Choosing moments to bound the energy of p-phenylenediamine in the Hubbard model

The molecule is C₆H₈N₂, with the SMILES Nc1ccc(N)cc1. Its eight heavy atoms, numbered in that order, have one π orbital each, and the eight bonds are 1–2–3–4–5–6, 7–8, 2–8 and 5–7. The Hamiltonian is H = −t Σ hᵢⱼ + Σ εᵢnᵢ + U Σ nᵢ↑nᵢ↓, where hᵢⱼ = Σσ (c†ᵢσ cⱼσ + h.c.) hops along a bond. Here t = 1 and U = 4, so energies are in units of t. The site energy εᵢ is −3.5 on nitrogens 1 and 6, and 0 elsewhere.

E₀ is the lowest energy of this finite lattice model with 10 π electrons. Which of eight families of constraints raise a lower bound on it most cheaply?

Bounds are rounded outwards (lower ones down, upper ones up). Unless stated otherwise, gaps and percentages come from the printed numbers.

The Hückel levels are −3.821, −3.796, −1.826, −1, −0.766, 1, 1.147 and 2.062, so 10 free electrons close a shell below a gap of 1.766, at a total of −22.42. With the interaction, the best determinant found, which breaks spin symmetry with |n↑ − n↓| up to 0.75, gives E₀ ≤ −9.3782, and a Lanczos vector of spin 0 over 3136 determinants gives E₀ ≤ −10.2295. Their difference, 0.8513, serves as the correlation energy.

A ground state makes the matrix ⟨A†B⟩ positive semidefinite for A, B in any list of operators, and has ⟨A†(Σnᵢ − 10)⟩ = 0, so the least ⟨H⟩ under these conditions is a lower bound. The first list has 1, cᵢσ, nᵢ, nᵢ↑nᵢ↓, cᵢ↑cᵢ↓, the spins Sᵢ and their adjoints. Averaging over spin rotations and the four permutations of the atoms that preserve H leaves 78 unknown moments, and the bound is −14.4148. No state has the optimal moments found. They make atom 2 empty, single and double with probabilities p₀ = 0.000, p₁ = 1.000 and p₂ = 0.000, for which Cauchy–Schwarz limits √(⟨h₁₂⟩² + ⟨h₂₃⟩² + ⟨h₂₈⟩²) to √(8p₁)(√p₀ + √p₂) = 0.00, yet they have √(0.412² + 1.302² + 1.302²) = 1.89.

At atom 2 the equations of motion are
  [c₂↑, H] = −c₁↑ − c₃↑ − c₈↑ + 4n₂↓c₂↑,
  [n₂↓c₂↑, H] = 4n₂↓c₂↑ − (n₂↓c₁↑ − S⁻₂c₁↓ + c†₁↓c₂↑c₂↓) − (n₂↓c₃↑ − S⁻₂c₃↓ + c†₃↓c₂↑c₂↓) − (n₂↓c₈↑ − S⁻₂c₈↓ + c†₈↓c₂↑c₂↓).
They suggest some of these eight candidates, each taken together with adjoints, spin-rotated images and i ↔ j:
- Hubbard operators: nᵢ↓cᵢ↑ on the 8 atoms
- bond hops: c†ᵢσ cⱼσ′ on the 8 bonds
- spin-dressed electrons: Sᶻᵢcⱼ↑ + S⁻ᵢcⱼ↓ on the 8 bonds
- pair-dressed holes: c†ⱼ↓cᵢ↑cᵢ↓ on the 8 bonds
- exchange operators: Sᵢ·Sⱼ on the 8 bonds
- spin-dressed Hubbard operators: Sᶻᵢ(nⱼ↓ − ½)cⱼ↑ + S⁻ᵢ(nⱼ↑ − ½)cⱼ↓ on the 8 bonds
- distant hops: c†ᵢσ cₖσ′ on the 10 pairs i, k two bonds apart
- three-site density matrices: ρ ⪰ 0 on the 10 connected triples

Each round tries every candidate left. The table gives the share of the remaining gap that it closes, and in brackets the moments that it adds. Of those that close at least 2% and a third of the round's largest share, the best per added moment is kept. A row ends when its family is kept. Nothing tried in round 6 reaches 2%, so we stop there. Figures for sets whose bounds aren't printed use unrounded values.

candidate | round 1 | round 2 | round 3 | round 4 | round 5 | round 6
Hubbard operators | 88% (28)
bond hops | 83% (81) | 3% (76) | 10% (68) | 7% (68) | 0% (52) | 0% (52)
spin-dressed electrons | 0% (66) | 57% (84)
pair-dressed holes | 50% (61) | 8% (82) | 5% (122) | 3% (165) | 9% (131)
exchange operators | 0% (36) | 0% (36) | 0.1% (36) | 1% (33) | 0% (23) | 0% (23)
spin-dressed Hubbard operators | 0% (76) | 40% (84) | 31% (112)
distant hops | <0.1% (102) | 0% (97) | 11% (86) | 10% (86) | 0% (83) | 0% (83)
three-site density matrices | 81% (194) | 25% (178) | 22% (149) | 34% (130)

round | added | moments | largest block | seconds for the kept set | E₀ ≥ | gap/correlation energy
1 | Hubbard operators | 106 | 6 | 0.07 | −10.7518 | 61%
2 | spin-dressed electrons | 190 | 11 | 0.1 | −10.4563 | 27%
3 | spin-dressed Hubbard operators | 302 | 16 | 0.2 | −10.3860 | 18%
4 | three-site density matrices | 432 | 16 | 0.4 | −10.3321 | 12%
5 | pair-dressed holes | 563 | 21 | 0.9 | −10.3227 | 11%

The spin-dressed electrons work together with the Hubbard operators: they raise the bound by under 0.001 in round 1, but by 0.2955 in round 2. Once the Hubbard operators are in, the gain from bond hops falls from 3.492 to 0.013. Leaving one family out of the final set multiplies its gap by 3.1 (Hubbard operators), 1.85 (spin-dressed electrons), 1.60 (spin-dressed Hubbard operators), 1.64 (three-site density matrices) and 1.10 (pair-dressed holes).

Here are some uncertified moments of the optima found, beside the symmetry-averaged trial state's. Spin correlations are left out where the energy needn't fix them yet.

moment | round 1 | round 2 | round 5 | trial state
⟨n₁⟩ | 1.908 | 1.920 | 1.920 | 1.923
⟨n₂⟩ | 1.023 | 1.021 | 1.020 | 1.019
⟨n₃⟩ | 1.034 | 1.029 | 1.030 | 1.029
⟨n₁↑n₁↓⟩ | 0.908 | 0.921 | 0.921 | 0.923
⟨n₂↑n₂↓⟩ | 0.116 | 0.132 | 0.138 | 0.139
⟨n₃↑n₃↓⟩ | 0.116 | 0.120 | 0.128 | 0.130
⟨h₁₂⟩ | 0.588 | 0.544 | 0.540 | 0.537
⟨h₂₃⟩ | 1.021 | 1.034 | 1.046 | 1.034
⟨h₃₄⟩ | 1.094 | 1.067 | 1.072 | 1.071
⟨S₁·S₂⟩ | – | −0.023 | −0.024 | −0.023
⟨S₂·S₃⟩ | – | −0.342 | −0.310 | −0.294
⟨S₃·S₄⟩ | – | −0.376 | −0.334 | −0.325

The mean occupations per one-electron orbital, each rounded on its own, are:

level | round 1 | round 2 | round 5 | trial state
−3.821 | 1.991 | 1.981 | 1.982 | 1.982
−3.796 | 1.996 | 1.993 | 1.993 | 1.993
−1.826 | 1.912 | 1.878 | 1.883 | 1.861
−1.000 | 1.735 | 1.733 | 1.744 | 1.749
−0.766 | 1.652 | 1.750 | 1.758 | 1.772
1.000 | 0.317 | 0.284 | 0.261 | 0.257
1.147 | 0.286 | 0.252 | 0.251 | 0.238
2.062 | 0.110 | 0.129 | 0.129 | 0.148

With the multipliers checked in interval arithmetic, the families kept give −10.3227 ≤ E₀ ≤ −10.2295.